Four spins coupled to two boson modes

X and Z are Pauli matrices, a string is a product of them, and a₁ and a₂ annihilate bosons. Enclose the lowest eigenvalue E₀ of
  (a) H = Z₂Z₄ − 4X₁ − 4X₂ − 3X₃ − 3X₄ + a₁†a₁ + (a₁ + a₁†)(Z₁ + 2Z₂ + 2Z₃ + Z₄) + a₂†a₂ + (a₂ + a₂†)(2Z₁ + Z₃)
  (b) H = −Z₂Z₄ − 4X₁ − 2X₂ − 2X₃ − X₄ + 2a₁†a₁ + (a₁ + a₁†)(Z₁ + Z₂ + 2Z₃ + Z₄) + 4a₂†a₂ + (a₂ + a₂†)(Z₁ + Z₃)
  (c) H = Z₂Z₄ − 3X₁ − 3X₂ − 4X₃ − X₄ + 2a₁†a₁ + (a₁ + a₁†)(Z₁ + Z₂ + 2Z₃ + 2Z₄) + 2a₂†a₂ + (a₂ + a₂†)(Z₁ + Z₃)

Bounds are rounded outwards (lower ones down, upper ones up). Percentages come from the rounded numbers as printed.

(a) A mode of frequency ω that couples to a spin operator Q has ωa†a + (a + a†)Q = ω(a + Q/ω)†(a + Q/ω) − Q²/ω. The first term is nonnegative, and is dropped. Here Q²/ω is
  (Z₁ + 2Z₂ + 2Z₃ + Z₄)²/1 = 10 + 4Z₁Z₂ + 4Z₁Z₃ + 2Z₁Z₄ + 8Z₂Z₃ + 4Z₂Z₄ + 4Z₃Z₄, for a₁
  (2Z₁ + Z₃)²/1 = 5 + 4Z₁Z₃, for a₂
so H ≥ −15 + K, with K = −3Z₂Z₄ − 4X₁ − 4X₂ − 3X₃ − 3X₄ − 4Z₁Z₂ − 8Z₁Z₃ − 2Z₁Z₄ − 8Z₂Z₃ − 4Z₃Z₄. On any set of mutually anticommuting strings P, Σ⟨P⟩² ≤ 1, because the operator Σ⟨P⟩P has the mean Σ⟨P⟩² and squares to that same number. These inequalities can be added with weights. The weighted sets
  4 × {X₁, Z₁Z₂}
  4 × {X₁, Z₁Z₃}
  4 × {X₃, Z₁Z₃}
  8 × {X₂, Z₂Z₃}
  2 × {X₄, Z₁Z₄}
  3 × {Z₂Z₄, X₄}
  3 × {X₃, Z₃Z₄}
  1 × {X₄, Z₃Z₄}
add up to 3⟨Z₂Z₄⟩² + 8⟨X₁⟩² + 8⟨X₂⟩² + 7⟨X₃⟩² + 6⟨X₄⟩² + 4⟨Z₁Z₂⟩² + 8⟨Z₁Z₃⟩² + 2⟨Z₁Z₄⟩² + 8⟨Z₂Z₃⟩² + 4⟨Z₃Z₄⟩² ≤ 29. By Cauchy–Schwarz, with each squared coupling divided by its coefficient in that sum,
  ⟨K⟩² ≤ 29·(9/3 + 16/8 + 16/8 + 9/7 + 9/6 + 16/4 + 64/8 + 4/2 + 64/8 + 16/4) = 14529/14,
so E₀ ≥ −47.2147.

For an upper bound, give the spins (⟨Z⟩, ⟨X⟩) = (−0.96, 0.28), (−0.96, 0.28), (−1, 0), (−0.96, 0.28), so that ⟨Q⟩ is −5.84 for a₁ and −2.92 for a₂. A coherent state with a = −⟨Q⟩/ω adds −⟨Q⟩²/ω, and ⟨H⟩ = (−0.96)·(−0.96) − 4·0.28 − 4·0.28 − 3·0.28 − 34.1056 − 8.5264 = −44.7904.

Hence −47.2147 ≤ E₀ ≤ −44.7904, a gap of 5.4% of the trial energy's depth below the mean over all spin states with no bosons (at 0).

(b) Here Q²/ω is
  (Z₁ + Z₂ + 2Z₃ + Z₄)²/2 = 7/2 + Z₁Z₂ + 2Z₁Z₃ + Z₁Z₄ + 2Z₂Z₃ + Z₂Z₄ + 2Z₃Z₄, for a₁
  (Z₁ + Z₃)²/4 = 1/2 + (1/2)Z₁Z₃, for a₂
so H ≥ −4 + K, with K = −2Z₂Z₄ − 4X₁ − 2X₂ − 2X₃ − X₄ − Z₁Z₂ − (5/2)Z₁Z₃ − Z₁Z₄ − 2Z₂Z₃ − 2Z₃Z₄. The weighted sets
  2 × {X₁, Z₁Z₂}
  5 × {X₁, Z₁Z₃}
  3 × {X₂, Z₂Z₃}
  1 × {X₃, Z₂Z₃}
  2 × {X₁, Z₁Z₄}
  2 × {Z₂Z₄, X₂}
  2 × {Z₂Z₄, X₄}
  4 × {X₃, Z₃Z₄}
add up to 4⟨Z₂Z₄⟩² + 9⟨X₁⟩² + 5⟨X₂⟩² + 5⟨X₃⟩² + 2⟨X₄⟩² + 2⟨Z₁Z₂⟩² + 5⟨Z₁Z₃⟩² + 2⟨Z₁Z₄⟩² + 4⟨Z₂Z₃⟩² + 4⟨Z₃Z₄⟩² ≤ 21. By Cauchy–Schwarz,
  ⟨K⟩² ≤ 21·(4/4 + 16/9 + 4/5 + 4/5 + 1/2 + 1/2 + (25/4)/5 + 1/2 + 4/4 + 4/4) = 11501/60,
so E₀ ≥ −17.8450.

For an upper bound, give the spins (⟨Z⟩, ⟨X⟩) = (−0.8, 0.6), (−0.96, 0.28), (−0.96, 0.28), (−0.96, 0.28), so that ⟨Q⟩ is −4.64 for a₁ and −1.76 for a₂. Then ⟨H⟩ = −(−0.96)·(−0.96) − 4·0.6 − 2·0.28 − 2·0.28 − 0.28 − 0.5·21.5296 − 0.25·3.0976 = −16.2608.

Hence −17.8450 ≤ E₀ ≤ −16.2608, a gap of 9.7% of the trial energy's depth below the mean over all spin states with no bosons (at 0).

(c) Here Q²/ω is
  (Z₁ + Z₂ + 2Z₃ + 2Z₄)²/2 = 5 + Z₁Z₂ + 2Z₁Z₃ + 2Z₁Z₄ + 2Z₂Z₃ + 2Z₂Z₄ + 4Z₃Z₄, for a₁
  (Z₁ + Z₃)²/2 = 1 + Z₁Z₃, for a₂
so H ≥ −6 + K, with K = −Z₂Z₄ − 3X₁ − 3X₂ − 4X₃ − X₄ − Z₁Z₂ − 3Z₁Z₃ − 2Z₁Z₄ − 2Z₂Z₃ − 4Z₃Z₄. The weighted sets
  1 × {X₁, Z₁Z₂}
  1 × {X₂, Z₁Z₂}
  5 × {X₁, Z₁Z₃}
  1 × {X₃, Z₁Z₃}
  4 × {X₂, Z₂Z₃}
  2 × {X₁, Z₁Z₄}
  2 × {X₄, Z₁Z₄}
  2 × {Z₂Z₄, X₂}
  8 × {X₃, Z₃Z₄}
add up to 2⟨Z₂Z₄⟩² + 8⟨X₁⟩² + 7⟨X₂⟩² + 9⟨X₃⟩² + 2⟨X₄⟩² + 2⟨Z₁Z₂⟩² + 6⟨Z₁Z₃⟩² + 4⟨Z₁Z₄⟩² + 4⟨Z₂Z₃⟩² + 8⟨Z₃Z₄⟩² ≤ 26. By Cauchy–Schwarz,
  ⟨K⟩² ≤ 26·(1/2 + 9/8 + 9/7 + 16/9 + 1/2 + 1/2 + 9/6 + 4/4 + 4/4 + 16/8) = 73307/252,
so E₀ ≥ −23.0559.

For an upper bound, give the spins (⟨Z⟩, ⟨X⟩) = (−0.96, 0.28), (−0.8, 0.6), (−0.96, 0.28), (−1, 0), so that ⟨Q⟩ is −5.68 for a₁ and −1.92 for a₂. Then ⟨H⟩ = (−0.8)·(−1) − 3·0.28 − 3·0.6 − 4·0.28 − 0.5·32.2624 − 0.5·3.6864 = −20.9344.

Hence −23.0559 ≤ E₀ ≤ −20.9344, a gap of 10% of the trial energy's depth below the mean over all spin states with no bosons (at 0).